Building Bazley's bound for ¹A′, ³A′ and ³A″ in BH₂⁵⁺ (isosceles triangle with apex angle 120°, R = 0.6 bohr)

Two electrons move in the continuum around fixed nuclei: B and H(2) are each a distance R from H(1), at an angle of 120°, where R = 0.6. In atomic units Ĥ = h₁ + h₂ + 1/r₁₂, with h = −∇²/2 − 5/r_B − 1/r_H(1) − 1/r_H(2). Energies omit the nuclear repulsion, 1/0.6 + 5/0.6 + 5/1.0392 ≈ 14.811. The point group is Cs, with B at (0.23, 0, 0), H(1) at (−0.34, −0.20, 0) and H(2) at (−0.79, 0.20, 0). In each of the sectors ¹A′ (totally symmetric), ³A′ and ³A″ (transforming like z), the levels are E₀ ≤ E₁ ≤ …, with each multiplet counted once. Which configurations carry the lower bound on E₀?

Bounds are rounded outwards (lower ones down, upper ones up). Gaps and percentages come from the printed numbers.

The states of h below −2 are counted by the eigenvalues above 1 of its Birman–Schwinger kernel. Expanding that in 1518 Sturmians, with a bound on the rest, shows that eigenvalue number 15 is at most 0.917, so there are only 14: 10×a′ + 4×a″. Gaussian orbitals |i⟩ approximate those, and 10×a′ + 4×a″ more, marked °, allow for correlation. Bounds on their residuals prove h ≥ Σ eᵢ|i⟩⟨i| − 2(1 − P), where P projects on all 28. These are the main ones used below, with their radius about the centre of charge, their mean inverse distance from each kind of centre (which shows where they sit) and their e:

orbital | √⟨r²⟩ | ⟨1/r_B⟩ | ⟨1/r_H(1)⟩ | ⟨1/r_H(2)⟩ | e
1a′ | 0.401 | 4.99 | 1.73 | 0.99 | −15.162
2a′ | 0.812 | 1.54 | 2.11 | 1.74 | −6.448
3a′ | 0.940 | 1.40 | 1.25 | 0.97 | −5.136
1a″ | 0.949 | 1.40 | 1.18 | 0.89 | −5.052
4a′ | 1.2 | 1.36 | 0.88 | 0.65 | −4.563
5a′ | 1.5 | 0.91 | 0.95 | 1.17 | −3.053
7a′ | 1.9 | 0.72 | 0.81 | 0.73 | −2.748
2a″ | 1.6 | 0.77 | 0.78 | 0.79 | −2.739
4a″ | 2.2 | 0.67 | 0.60 | 0.51 | −2.397
10a′ | 2.5 | 0.65 | 0.49 | 0.40 | −2.213
11a′° | 1.7 | 1.03 | 1.20 | 1.15 | −1.346
5a″° | 1.8 | 1.07 | 0.79 | 0.63 | −0.966
13a′° | 1.7 | 1.11 | 1.18 | 1.29 | −0.854
14a′° | 1.6 | 1.12 | 1.28 | 1.34 | −0.624
8a″° | 0.68 | 3.37 | 1.53 | 0.98 | 5.623
19a′° | 0.65 | 3.69 | 1.82 | 1.22 | 6.351
20a′° | 0.62 | 7.75 | 1.57 | 0.96 | 10.179

Without repulsion a configuration has its bare energy, the sum of its e. A state with an electron outside P is only known to lie above −15.162 − 2 = −17.162, a ceiling on every bound from these orbitals. Bazley's projection restores part of the repulsion: by Cauchy–Schwarz, 1/r₁₂ is at least the operator that is (Q r₁₂ Q)⁻¹ on a set Q of configurations and 0 elsewhere, so that replacement lowers every level. A bound is set either by an eigenvalue of the matrix inside Q or by something left outside. Q starts from the lowest configuration. Each later step adds the lowest one outside if that holds the bound down, and otherwise the one that gains most at that step. The first few give a certificate: with their bare energies D on a diagonal and a rounded matrix M ≥ Q r₁₂ Q, completing squares in D + M⁻¹ − x leaves as many negative ones as there are eigenvalues below x. That is done with the exact M⁻¹ and shown rounded, without terms under 0.0005, and rounding M and x can leave it a little below the table's row for the same configurations. The conclusions use each table's last row, and not these short certificates.

¹A′ has 20·21/2 (a′⊗a′) + 8·9/2 (a″⊗a″) = 246 configurations. From above, 128 correlated Gaussians give −27.3579, which leaves 2.9661 to recover from bare (1a′)².

added to Q | its bare energy | bound set by | E₀ ≥ | recovered
(1a′)² | −15.162 − 15.162 = −30.324 | Q's matrix | −28.040 | 77.0%
1a′ 4a′ | −15.162 − 4.563 = −19.725 | Q's matrix | −27.988 | 78.8%
1a′ 20a′° | −15.162 + 10.179 = −4.983 | Q's matrix | −27.930 | 80.7%
1a′ 2a′ | −15.162 − 6.448 = −21.610 | Q's matrix | −27.891 | 82.0%
1a′ 13a′° | −15.162 − 0.854 = −16.016 | Q's matrix | −27.865 | 82.9%
1a′ 10a′ | −15.162 − 2.213 = −17.375 | Q's matrix | −27.835 | 83.9%
1a′ 14a′° | −15.162 − 0.624 = −15.786 | Q's matrix | −27.813 | 84.7%
all 246 |  | Q's matrix | −27.551 | 93.5%

For the first three, with x = −27.932:

rows of M | rows of M⁻¹, to four decimals | diagonal of D + M⁻¹ − x
0.438  −0.108  −0.068 | 2.4059  0.2676  0.3658 | 0.0139
−0.108  1.079  −0.079 | 0.2676  0.9673  0.1874 | 9.1743
−0.068  −0.079  0.505 | 0.3658  0.1874  2.0588 | 25.0078

The quadratic form is about 25.008(v₃ + 0.015v₁ + 0.007v₂)² + 9.173(v₂ + 0.029v₁)² + 0.0009v₁². Outside Q nothing is below 1a′ 2a′ at −21.610, so E₀ ≥ −27.932, against the table's −27.930.

³A′ has 20·19/2 (a′⊗a′) + 8·7/2 (a″⊗a″) = 218 configurations. From above, 256 correlated Gaussians give −20.4124, which leaves 1.1976 to recover from bare 1a′ 2a′.

added to Q | its bare energy | bound set by | E₀ ≥ | recovered
1a′ 2a′ | −15.162 − 6.448 = −21.610 | Q's matrix | −20.554 | 88.2%
1a′ 5a′ | −15.162 − 3.053 = −18.215 | Q's matrix | −20.534 | 89.8%
1a′ 11a′° | −15.162 − 1.346 = −16.508 | Q's matrix | −20.518 | 91.2%
1a′ 7a′ | −15.162 − 2.748 = −17.910 | Q's matrix | −20.505 | 92.3%
2a′ 4a′ | −6.448 − 4.563 = −11.011 | Q's matrix | −20.496 | 93.0%
1a′ 19a′° | −15.162 + 6.351 = −8.811 | Q's matrix | −20.491 | 93.4%
1a′ 13a′° | −15.162 − 0.854 = −16.016 | Q's matrix | −20.486 | 93.9%
all 218 |  | Q's matrix | −20.424 | 99.0%

For the first three, with x = −20.52:

rows of M | rows of M⁻¹, to four decimals | diagonal of D + M⁻¹ − x
0.948  −0.185  −0.108 | 1.1033  0.1731  0.1288 | 0.0133
−0.185  1.528  −0.469 | 0.1731  0.7484  0.2377 | 3.0534
−0.108  −0.469  1.555 | 0.1288  0.2377  0.7237 | 4.7357

The quadratic form is about 4.736(v₃ + 0.027v₁ + 0.050v₂)² + 3.041(v₂ + 0.055v₁)² + 0.0007v₁². Outside Q nothing is below 1a′ 3a′ at −20.298, so E₀ ≥ −20.52, against the table's −20.518.

³A″ has 20·8 (a′⊗a″) = 160 configurations. From above, 256 correlated Gaussians give −19.0267, which leaves 1.1873 to recover from bare 1a′ 1a″.

added to Q | its bare energy | bound set by | E₀ ≥ | recovered
1a′ 1a″ | −15.162 − 5.052 = −20.214 | Q's matrix | −19.174 | 87.6%
1a′ 4a″ | −15.162 − 2.397 = −17.559 | Q's matrix | −19.148 | 89.8%
1a′ 5a″° | −15.162 − 0.966 = −16.128 | Q's matrix | −19.121 | 92.1%
1a′ 8a″° | −15.162 + 5.623 = −9.539 | Q's matrix | −19.110 | 93.0%
1a′ 2a″ | −15.162 − 2.739 = −17.901 | Q's matrix | −19.100 | 93.8%
1a″ 4a′ | −5.052 − 4.563 = −9.615 | Q's matrix | −19.092 | 94.5%
4a′ 8a″° | −4.563 + 5.623 = 1.060 | Q's matrix | −19.090 | 94.7%
all 160 |  | Q's matrix | −19.040 | 98.9%

For the first three, with x = −19.122:

rows of M | rows of M⁻¹, to four decimals | diagonal of D + M⁻¹ − x
0.962  −0.252  −0.153 | 1.1149  0.1842  0.1707 | 0.0229
−0.252  2.024  −0.538 | 0.1842  0.5737  0.2132 | 2.1367
−0.153  −0.538  1.580 | 0.1707  0.2132  0.7220 | 3.7160

The quadratic form is about 3.716(v₃ + 0.046v₁ + 0.057v₂)² + 2.124(v₂ + 0.082v₁)² + 0.0007v₁². Outside Q nothing is below 1a′ 2a″ at −17.901, so E₀ ≥ −19.122, against the table's −19.121.

Taking out of the full Q every configuration with an orbital of one symmetry lowers the bounds by:

orbitals | ¹A′ | ³A′ | ³A″
a′ | 2.773 (to bare (1a′)²) | 1.186 (to bare 1a′ 2a′) | 1.174 (to bare 1a′ 1a″)
a″ | 0.046 | 0.006 | 1.174 (to bare 1a′ 1a″)

The full bounds took 12 s. In the vector that attains each (uncertified), the slack comes from the projected repulsion and from replacing h by e. Those two parts reach from the unrounded bound up to that vector's own true energy, and so need not add up to the gap to the Gaussians' upper bound. That gap is also given relative to the ionization energy (the ion's ground energy, from a separate trial function, less this level's upper bound: −15.161 + 27.357 = 12.196 for ¹A′, −15.161 + 20.412 = 5.251 for ³A′, −15.161 + 19.026 = 3.865 for ³A″).

sector | leading weights | true − projected repulsion | ⟨h₁ + h₂⟩ − bare | gap
¹A′ | (1a′)² 0.992, 1a′ 2a′ 0.0023, 1a′ 4a′ 0.0023 | 2.8777 − 2.6773 = 0.2004 | 0.0063 | 0.1931 (1.6%)
³A′ | 1a′ 2a′ 0.989, 1a′ 5a′ 0.0038, 1a′ 4a′ 0.0022 | 1.1558 − 1.1463 = 0.0095 | 0.0042 | 0.0116 (0.22%)
³A″ | 1a′ 1a″ 0.982, 1a′ 4a″ 0.010, 1a′ 2a″ 0.0033 | 1.1308 − 1.1196 = 0.0112 | 0.0040 | 0.0133 (0.34%)